A pentagon in the magnetic field B = 3

The vertices are (0, 0), (2, 0), (4, 4), (1, 3) and (0, 2). Bound the lowest eigenvalue λ₁ of the continuum (−i∇ − A)², with curl A = B and hard walls.

Bounds, including that on |A|, are rounded outwards (lower ones down, upper ones up). Percentages come from the printed bounds.

The flux is 3×9/2π = 4.30 quanta. Take A = B(0.2x − 0.5y + 0.5, 0.5x − 0.2y − 0.5).

corner | A/B | squared
(0, 0) | (0.5, −0.5) | 0.5
(2, 0) | (0.9, 0.5) | 1.06
(4, 4) | (−0.7, 0.7) | 0.98
(1, 3) | (−0.8, −0.6) | 1
(0, 2) | (−0.5, −0.9) | 1.06

So |A| ≤ 1.03B, and by the triangle inequality no √λₙ moves faster than 1.03 per unit of B. If the bound so carried for level n exceeds Ritz value n − 1, Lehmann–Goerisch restores tight lower bounds below n. Each step thus spends at least one level. At B = 0, where Lehmann–Goerisch starts the chain from Liu's bound on a higher level, 2.4936 ≤ λ₁ ≤ 2.4937. Each row carries one bound to the next field, checks it against the Ritz value below it, and encloses λ₁ there.

at the old B | new B | carried bound | Ritz | λ₁
λ₃₀ ≥ 51.39 | 0.02 | (√51.39 − 0.0206)² ≥ 51.09 | λ₂₉ ≤ 48.96 | 2.493 to 2.494
λ₂₇ ≥ 46.54 | 0.04 | (√46.54 − 0.0206)² ≥ 46.25 | λ₂₆ ≤ 45.13 | 2.493 to 2.494
λ₂₆ ≥ 44.62 | 0.06 | (√44.62 − 0.0206)² ≥ 44.34 | λ₂₅ ≤ 43.42 | 2.494 to 2.495
λ₂₅ ≥ 42.31 | 0.08 | (√42.31 − 0.0206)² ≥ 42.04 | λ₂₄ ≤ 40.83 | 2.494 to 2.495
λ₂₃ ≥ 39.98 | 0.1 | (√39.98 − 0.0206)² ≥ 39.71 | λ₂₂ ≤ 38.85 | 2.494 to 2.495
λ₂₂ ≥ 38.37 | 0.12 | (√38.37 − 0.0206)² ≥ 38.11 | λ₂₁ ≤ 37.73 | 2.495 to 2.496
λ₂₁ ≥ 37.11 | 0.2 | (√37.11 − 0.0824)² ≥ 36.11 | λ₂₀ ≤ 35.47 | 2.498 to 2.499
λ₂₀ ≥ 35.14 | 0.32 | (√35.14 − 0.1236)² ≥ 33.68 | λ₁₉ ≤ 33.21 | 2.506 to 2.507
λ₁₈ ≥ 32.49 | 0.44 | (√32.49 − 0.1236)² ≥ 31.09 | λ₁₇ ≤ 30.78 | 2.518 to 2.519
λ₁₇ ≥ 30.51 | 0.58 | (√30.51 − 0.1442)² ≥ 28.93 | λ₁₆ ≤ 28.77 | 2.536 to 2.537
λ₁₆ ≥ 28.49 | 0.68 | (√28.49 − 0.103)² ≥ 27.40 | λ₁₅ ≤ 27.24 | 2.551 to 2.552
λ₁₅ ≥ 27.00 | 0.72 | (√27.00 − 0.0412)² ≥ 26.57 | λ₁₄ ≤ 26.28 | 2.558 to 2.559
λ₁₄ ≥ 26.13 | 0.92 | (√26.13 − 0.206)² ≥ 24.06 | λ₁₃ ≤ 23.88 | 2.599 to 2.600
λ₁₃ ≥ 23.72 | 1 | (√23.72 − 0.0824)² ≥ 22.92 | λ₁₂ ≤ 22.78 | 2.619 to 2.620
λ₁₂ ≥ 22.67 | 1.14 | (√22.67 − 0.1442)² ≥ 21.31 | λ₁₁ ≤ 21.18 | 2.656 to 2.657
λ₁₁ ≥ 21.02 | 1.42 | (√21.02 − 0.2884)² ≥ 18.45 | λ₁₀ ≤ 18.30 | 2.744 to 2.745
λ₁₀ ≥ 18.25 | 1.48 | (√18.25 − 0.0618)² ≥ 17.72 | λ₉ ≤ 17.57 | 2.765 to 2.767
λ₉ ≥ 17.50 | 1.56 | (√17.50 − 0.0824)² ≥ 16.81 | λ₈ ≤ 16.63 | 2.795 to 2.796
λ₈ ≥ 16.58 | 1.92 | (√16.58 − 0.3708)² ≥ 13.69 | λ₇ ≤ 13.53 | 2.946 to 2.947
λ₇ ≥ 13.50 | 2 | (√13.50 − 0.0824)² ≥ 12.90 | λ₆ ≤ 12.81 | 2.984 to 2.985
λ₆ ≥ 12.76 | 2.36 | (√12.76 − 0.3708)² ≥ 10.24 | λ₅ ≤ 10.12 | 3.168 to 3.169
λ₅ ≥ 10.10 | 2.46 | (√10.10 − 0.103)² ≥ 9.455 | λ₄ ≤ 9.326 | 3.224 to 3.225
λ₄ ≥ 9.313 | 2.92 | (√9.313 − 0.4738)² ≥ 6.645 | λ₃ ≤ 6.588 | 3.504 to 3.505
λ₃ ≥ 6.575 | 3 | (√6.575 − 0.0824)² ≥ 6.159 | λ₂ ≤ 4.752 | 3.55741 to 3.55748

After 24 steps with 581 quintic functions (9.2 s), 3.55741 ≤ λ₁ ≤ 3.55748, a width of 0.0066% of the magnetic shift, which is about 3.55748 − 2.4936 = 1.06388. Also 4.751 ≤ λ₂ ≤ 4.752. The Landau bound λ₁ ≥ B reaches 84% of λ₁, and the diamagnetic bound, which is the field-free 2.4936, reaches 70%. Uncertified, the field-free state has the position covariance C ≈ [0.268, 0.105; 0.105, 0.328], so its shift B² det C/tr C ≈ 1.16 in the best linear gauge is 1.09 times the true one.